A moment hierarchy for spins 5/2 on an 8-site fragment of the body-centred cubic lattice

All 8 sites have spin s = 5/2. H = Σ J Sᵢ·Sⱼ over 10 bonds:
J = 1 on 1–4, 1–5, 2–4, 2–5, 3–5, 4–6, 4–7, 4–8, 5–7, 5–8
It has 1,679,616 states and 48 site symmetries. Enclose its ground-state energy E₀.

Bounds are rounded outwards (lower ones down, upper ones up). Gaps and percentages come from the printed bounds.

Luttinger–Tisza. As a matrix, J + diag(μ) ⪰ 0 for μ = 2 on {1,2,7,8}, 1 on {3,6} and 5 on {4,5}. Then H + ½Σ μSᵢ² is a sum of squares, and E₀ ≥ −½Σ μ s(s+1) = −½(4×2×8.75 + 2×1×8.75 + 2×5×8.75) ≥ −87.500. With s² instead, unentangled states have ⟨H⟩ ≥ −62.500.

Or split H into solvable pieces and their symmetry images, and add up the minima. S(A) sums the spins on the sites A:
  S₄·S(1,2,6,7,8) ≥ −(5/2)×(25/2 + 1) = −33.75; likewise S₅·S(1,2,3,7,8)
So E₀ ≥ −2×33.75 = −67.5. Luttinger–Tisza's optimum would make S₄·S(1,2,6,7,8) ≈ −44, below its minimum.

From above, couple spins of sizes a and b to c (a ⊗ b → c), step by step. In a coupled state Sᵢ acts as gᵢS(A) (projection theorem), with g = 1 at first. Joining A to B adds the energy K times the product S(A)·S(B), where K = Σ J gᵢgⱼ over the bonds between them:
  Align S(1,2,3,7,8) to 25/2: g = 1/5.
  S(1,2,3,7,8) with S₅, 25/2 ⊗ 5/2 → 10: product (110 − 168.75 − 8.75)/2 = −33.75, K = 5×1×(1/5) = 1, energy −33.75; g scales by (168.75 − 33.75)/110 = 27/22 and −5/22.
  S(1,2,3,5,7,8) with S₆, 10 ⊗ 5/2 → 25/2: product (168.75 − 110 − 8.75)/2 = 25, K = 0, energy 0; g scales by (110 + 25)/168.75 = 4/5 and 1/5.
  S(1,2,3,5,6,7,8) with S₄, 25/2 ⊗ 5/2 → 10: product (110 − 168.75 − 8.75)/2 = −33.75, K = 4×1×(54/275) + 1×(1/5) = 271/275, energy −7317/220.
So E₀ ≤ −33.75 − 7317/220 = −7371/110, with S = 10.

Matrix-product states of spin 10 keeping 10, 30 and 36 multiplets (0.7 s) certify E₀ ≤ −67.342, −67.3492 and −67.3492. From below, minimize ⟨H⟩ over moments that obey ⟨O†O⟩ ≥ 0 for O in a growing span of operators, and two commutator conditions that any ground state meets. Quadratics are Sᵢ·Sⱼ, Sᵢ×Sⱼ and the symmetric traceless tensors SᵢᵃSⱼᵇ (also with i = j). Gaps are relative to the best trial energy, −67.3492:
  the identity and the 8 spins, which is Luttinger–Tisza with the best μ (7 moments, <0.1 s): E₀ ≥ −87.500, gap 30%
  + quadratics on the 10 bonds (32 moments, <0.1 s): E₀ ≥ −68.626, gap 1.9%
  + quadratics on 25 pairs within distance 2 (53 moments, <0.1 s): E₀ ≥ −67.380, gap 0.046%
  + quadratics on all 28 pairs (55 moments, <0.1 s): E₀ ≥ −67.3541, gap 0.0073%
  + ⟨[H, Sᵢ·Sⱼ×Sₖ]⟩ = 0 (55 moments, <0.1 s): E₀ ≥ −67.3538, gap 0.0068%
  + ⟨[O†, [H, O]]⟩ ≥ 0 (55 moments, 0.1 s): E₀ ≥ −67.3531, gap 0.0058%
  + Sᵢ(Sⱼ·Sₖ) and Sᵢ·Sⱼ×Sₖ on connected sites (149 moments, 0.3 s): E₀ ≥ −67.3494, gap <0.001%
So −8.41868 ≤ E₀/8 ≤ −8.41865. Entanglement gains at least −62.5 + 67.3492 = 4.8492, and the enclosure's width, 0.0002, is 0.0041% of that.

The quadratics gain 20.1459 in reaching −67.3541. That bound falls to −68.907 (8% of the gain lost) without Sᵢ·Sⱼ, falls to −81.310 (69% of the gain lost) without Sᵢ×Sⱼ and barely changes without the tensors.

Uncertified mean ⟨Sᵢ·Sⱼ⟩ in the last relaxation (trial state in brackets):
  distance 1: −6.73 (−6.73) on 8 pairs like 1–4, −6.75 (−6.75) on 2 pairs like 3–5
  distance 2: 6.25 (6.25) on 6 pairs like 1–2, 6.18 (6.18) on 8 pairs like 1–3, 6.11 (6.11) on 4–5
  distance 3: −5.88 (−5.88) on 2 pairs like 3–4
  distance 4: 6.11 (6.11) on 3–6

With ⟨H⟩ at most the trial energy, quadratics and commutators certify that in any ground state ⟨Sᵢ·Sⱼ⟩, averaged over the 8 pairs like 1–4, is in [−6.74, −6.72], below the unentangled limit −6.25. Likewise 109.9 ≤ S(S+1) ≤ 110.1, so the total spin is 10. As no loop is frustrated, Lieb–Mattis agrees.